Anticommutation bounds for the Γ model on a 14-site fragment of the honeycomb lattice

With Pauli matrices X, Y, Z on 14 sites, H is the sum of
YᵢZⱼ + ZᵢYⱼ on i–j = 1–5, 2–6, 3–4, 7–10, 8–9, 13–14
XᵢZⱼ + ZᵢXⱼ on i–j = 3–7, 5–8, 6–9, 11–12
XᵢYⱼ + YᵢXⱼ on i–j = 1–2, 6–7, 8–12, 9–13, 10–14
Bound its lowest eigenvalue E₀.

Bounds, including those on the stars' eigenvalues, are rounded outwards (lower ones down, upper ones up). Percentages come from the printed bounds.

The 30 terms alone give E₀ ≥ −30×1 = −30. If strings P anticommute in pairs, (Σ cP)² = Σ c². Split H into such groups, and add up their minima:
  Y₁Z₅ + X₁Y₂ ≥ −√2
  Z₁Y₅ + Z₅X₈ ≥ −√2
  Y₂Z₆ + Y₁X₂ ≥ −√2
  Z₂Y₆ + Z₆X₉ + X₆Y₇ ≥ −√3
  Y₃Z₄ + Z₃X₇ ≥ −√2
  Z₃Y₄ ≥ −1
  Y₇Z₁₀ + X₃Z₇ + Y₆X₇ ≥ −√3
  Z₇Y₁₀ + X₁₀Y₁₄ ≥ −√2
  Y₈Z₉ + X₅Z₈ + X₈Y₁₂ ≥ −√3
  Z₈Y₉ + X₆Z₉ + X₉Y₁₃ ≥ −√3
  Y₁₃Z₁₄ + Y₉X₁₃ ≥ −√2
  Z₁₃Y₁₄ + Y₁₀X₁₄ ≥ −√2
  X₁₁Z₁₂ + Y₈X₁₂ ≥ −√2
  Z₁₁X₁₂ ≥ −1
So E₀ ≥ −8×√2 − 4×√3 − 2×1 ≥ −20.242.

Halving some terms between two groups does better:
  Y₁Z₅ + X₁Y₂ ≥ −√2
  Z₁Y₅ + X₅Z₈ ≥ −√2
  Y₂Z₆ + X₆Z₉ + Y₆X₇ ≥ −√3
  Z₂Y₆ + Y₁X₂ ≥ −√2
  Y₃Z₄ + 0.5X₃Z₇ ≥ −√1.25
  Z₃Y₄ + 0.5X₃Z₇ ≥ −√1.25
  Y₇Z₁₀ + X₁₀Y₁₄ ≥ −√2
  Z₇Y₁₀ + Z₃X₇ + X₆Y₇ ≥ −√3
  Y₈Z₉ + Z₆X₉ + Y₉X₁₃ ≥ −√3
  Z₈Y₉ + Z₅X₈ + Y₈X₁₂ ≥ −√3
  Y₁₃Z₁₄ + Y₁₀X₁₄ ≥ −√2
  Z₁₃Y₁₄ + X₉Y₁₃ ≥ −√2
  X₁₁Z₁₂ + 0.5X₈Y₁₂ ≥ −√1.25
  Z₁₁X₁₂ + 0.5X₈Y₁₂ ≥ −√1.25
So E₀ ≥ −6×√2 − 4×√3 − 4×√1.25 ≥ −19.886.

Or split H into stars, each with half of each of one site's bonds. Their lowest eigenvalues are at least −1.367 for {1,2,3,5,10,12,13,14}, −1 for {4,11} and −1.708 for {6,7,8,9}, so E₀ ≥ −19.768.

From above, take a stabilizer state with Y₃Z₄ = Z₃Y₄ = X₅Z₈ = Z₅X₈ = X₁₁Z₁₂ = Z₁₁X₁₂ = X₁Y₂ = Y₁X₂ = X₆Y₇ = Y₆X₇ = X₉Y₁₃ = Y₉X₁₃ = X₁₀Y₁₄ = Y₁₀X₁₄ = −1. The other 16 terms average 0, as each anticommutes with one of these (Y₁Z₅ with X₅Z₈, Z₁Y₅ with X₅Z₈, Y₂Z₆ with Y₁X₂, Z₂Y₆ with X₁Y₂, Y₇Z₁₀ with Y₆X₇, Z₇Y₁₀ with X₆Y₇, Y₈Z₉ with X₅Z₈, Z₈Y₉ with Z₅X₈, …). So E₀ ≤ −14×1 = −14.

A Lanczos vector on 16,384 states certifies E₀ ≤ −17.20911. Relative to that upper bound, the groups are 16% off, the stars 15% and the stabilizer state 19%. A moment bound minimizes ⟨H⟩ requiring only ⟨O†O⟩ ≥ 0, for O in the span of 1 and:
  the 42 single Paulis (819 moments after symmetry, 0.2 s): no gain over −30
  the 30 terms, knowing only which anticommute (Lovász): E₀ ≥ −19.782, 15% off
  the terms, with their true products (405 moments): E₀ ≥ −19.782, 15% off

Uncertified means of each type of term:
term | Lovász | last relaxation | a ground state
YZ | −0.703 | −0.703 | −0.613
ZY | −0.703 | −0.703 | −0.591
XZ | −0.642 | −0.642 | −0.565
ZX | −0.642 | −0.642 | −0.644
XY | −0.621 | −0.621 | −0.517
YX | −0.621 | −0.621 | −0.514